A moment bootstrap for the Hubbard model on the triangular lattice at n = 1

Spin-½ electrons move on an infinite two-dimensional lattice. The bond vectors, in the lattice basis, are (1,0), (0,1), (1,1). Each site has six bonds.

  H = −Σ_bonds t T_ij + Σ_sites U d_i,

with T_ij = Σ_σ (c†_iσ c_jσ + h.c.), n_i = n_i↑ + n_i↓ and d_i = n_i↑ n_i↓. Here t = 1 and U = 8. There is n = 1 electron per site, and e is the ground-state energy per site. Which families of operators raise the lower bound on e most?

Bounds on e are rounded outwards (lower ones down, upper ones up). Gaps and percentages come from the rounded bounds.

For any operators O_a, the matrix ⟨O_a† O_b⟩ is positive semidefinite. The expectation values (moments) of a ground state averaged over the symmetries of H obey this. So the least energy of all symmetric moments that do, and that have the given density, is a lower bound, which a sum of squares certifies. Sites are named by position, so 10 is the site at (1,0). The equation of motion
  [c↑(11), H] = −[c↑(00) + c↑(01) + c↑(10) + c↑(12) + c↑(21) + c↑(22)] + 8 n↓(11) c↑(11)
suggests which O to try.

Positive density matrices on single bonds, kept throughout, give e ≥ −4.3246. At that optimum the amplitudes g = ⟨c†_i↑ c_j↑⟩ around a site have Σg² = 6 × 0.4743² ≈ 1.350, above Pauli's limit ⟨n↑⟩(1 − ⟨n↑⟩) = 0.500 × 0.500 ≈ 0.250. Operators are taken from windows: those of radius 0 to 3, counted in bonds, around the site 00 hold 1, 7, 19 and 37 sites. Taking as O every c_i and c†_i in the largest window gives −1.9303. That optimum has Σg² = 6 × 0.171² ≈ 0.175. The site is empty, spin up, spin down or doubly occupied with probabilities 0.015, 0.485, 0.485 and 0.015, for which Cauchy–Schwarz allows 0.485(√0.015 + √0.015)² ≈ 0.029, so no state has these moments. Adding b_iσ = (2n_i,−σ − 1)c_iσ gives −0.9926. With windows of radius 0, 1, 2 and 3 this bound is −4.3246, −1.1623, −1.0177 and −0.9926.

Upper bounds come from trial states. Uncorrelated sites, filled at random so as to minimize just the on-site terms, have energy 0. A Hartree–Fock state in a tripled cell (local spins up to 0.44, hardly any net spin) gives e ≤ −0.5131. Separate strips holding 5/6 of the bonds, in matrix-product states of bond dimension 120, give e ≤ −0.5048. A gap is the distance from a lower bound to −0.5131, relative to the energy 0.5131 gained over the uncorrelated sites.

Each round now tries every remaining family and keeps the best. One-site operators fill the window of radius 2, and the others that of radius 1, which has 12 bonds. Here a pair i, j is a bond; a triple i, j, k is any three connected sites; l is two bonds from i; ñ_i = n_i − 1; S is the spin. Adjoints and all spin components are included. The 4-site ρ is the density matrix of the sites 00 01 10 11. A ground state also has ⟨[H, O]⟩ = 0, which is tried for number-conserving O of low degree whose equation needs no new moments. Trials above a size limit were skipped. Each entry is the rise of the rounded lower bound, in percent of the distance 0.4795 from −0.9926 to the upper bound, and 0 stands for anything under 0.05.
family | new moments at first | round 1 | round 2 | round 3 | round 4 | round 5 | round 6
{n_i, n_i², S_i, c†_i c_j} | 77 | 0 | 0 | 0 | 0.1 | 0 | 0
{c_i c_i, c_i c_j} | 30 | 0 | 0 | 0 | 0 | 0 | 0.1
ñ_i c_j | 78 | 7.7 | 0.6 | 0.2 | 0.3 | 0.2 | 0.4
S_i c_j | 88 | 32.5 | kept | kept | kept | kept | kept
c†_i c_j c_j | 79 | 0.7 | 0.5 | 0.4 | 0.3 | 0.4 | kept
S_i S_j | 16 | 0 | 0 | 0 | 0 | 0 | 0
S_i b_j | 88 | 13.3 | 4.2 | kept | kept | kept | kept
ñ_i b_j | 78 | 5.9 | 0.1 | 0.4 | 0.2 | 0.1 | 0.1
c†_i c_j c_k | 720 | 3.0 | 1.6 | 1.0 | not tried | not tried | not tried
c†_i c_l | 24 | 0 | 0 | 0 | 0 | 0 | 0
S_i c_l | 107 | 1.7 | 2.6 | 2.5 | kept | kept | kept
4-site ρ | 261 | 2.3 | 1.0 | 1.1 | 0.7 | kept | kept
⟨[H, O]⟩ = 0 | 0 | no equations | no equations | no equations | no equations | no equations | 0
Most of what S_i b_j offered in round 1 is also supplied by S_i c_j. Most of what ñ_i c_j offered in round 1 is also supplied by S_i c_j.

In the ladder each row adds to those above it. The last columns are some uncertified means at one optimum. Sums and limits use their unrounded values.
added | moments | largest matrix | seconds for this solve alone | lower bound | gap | d_i | T_ij | S_i·S_j | Σg² | its Cauchy–Schwarz limit
bonds only | 10 | 4 | <0.1 | −4.3246 | 743% | 0.171 | 1.897 | −0.494 | 1.350 | 0.225
c_i | 24 | 37 | <0.1 | −1.9303 | 276% | 0.015 | 0.684 | −0.727 | 0.175 | 0.029
b_i | 52 | 74 | 0.2 | −0.9926 | 93% | 0.067 | 0.509 | −0.432 | 0.097 | 0.116
S_i c_j | 140 | 98 | 0.4 | −0.8366 | 63% | 0.082 | 0.497 | −0.172 | 0.093 | 0.137
S_i b_j | 256 | 122 | 1 | −0.8165 | 59% | 0.085 | 0.498 | −0.160 | 0.093 | 0.141
S_i c_l | 380 | 140 | 2 | −0.8044 | 57% | 0.087 | 0.499 | −0.130 | 0.093 | 0.143
4-site ρ | 601 | 140 | 3 | −0.8009 | 56% | 0.087 | 0.498 | −0.131 | 0.093 | 0.143
c†_i c_j c_j | 703 | 164 | 5 | −0.7992 | 56% | 0.087 | 0.498 | −0.129 | 0.093 | 0.143
ñ_i c_j | 820 | 188 | 8 | −0.7971 | 55% | 0.087 | 0.497 | −0.127 | 0.092 | 0.143
A spin with six neighbours has Σ_j S_i·S_j ≥ −2. In the row 'b_i', a site holds a spin with probability 0.866, which allows −1.732, yet the sum is −2.591. The later rows respect this to 0.01.

From the bound −0.7971 after round 6, leaving out c_i costs 0.2793; b_i costs 0.2227; S_i c_j costs 0.0608; S_i b_j costs 0.0212; S_i c_l costs 0.0103; 4-site ρ costs 0.0030; c†_i c_j c_j costs 0.0030; ñ_i c_j costs 0.0021.

The gap 0.2840 of the best bound splits among the terms of H by the difference of their uncertified means:
term | coefficient per site | mean in the bound | in the best trial state | part of the gap
d_i | 8 | 0.0866 | 0.0538 | −0.262
T_ij | −3 | 0.4966 | 0.3145 | 0.546

Result: −0.7971 ≤ e ≤ −0.5131, a gap of 55%.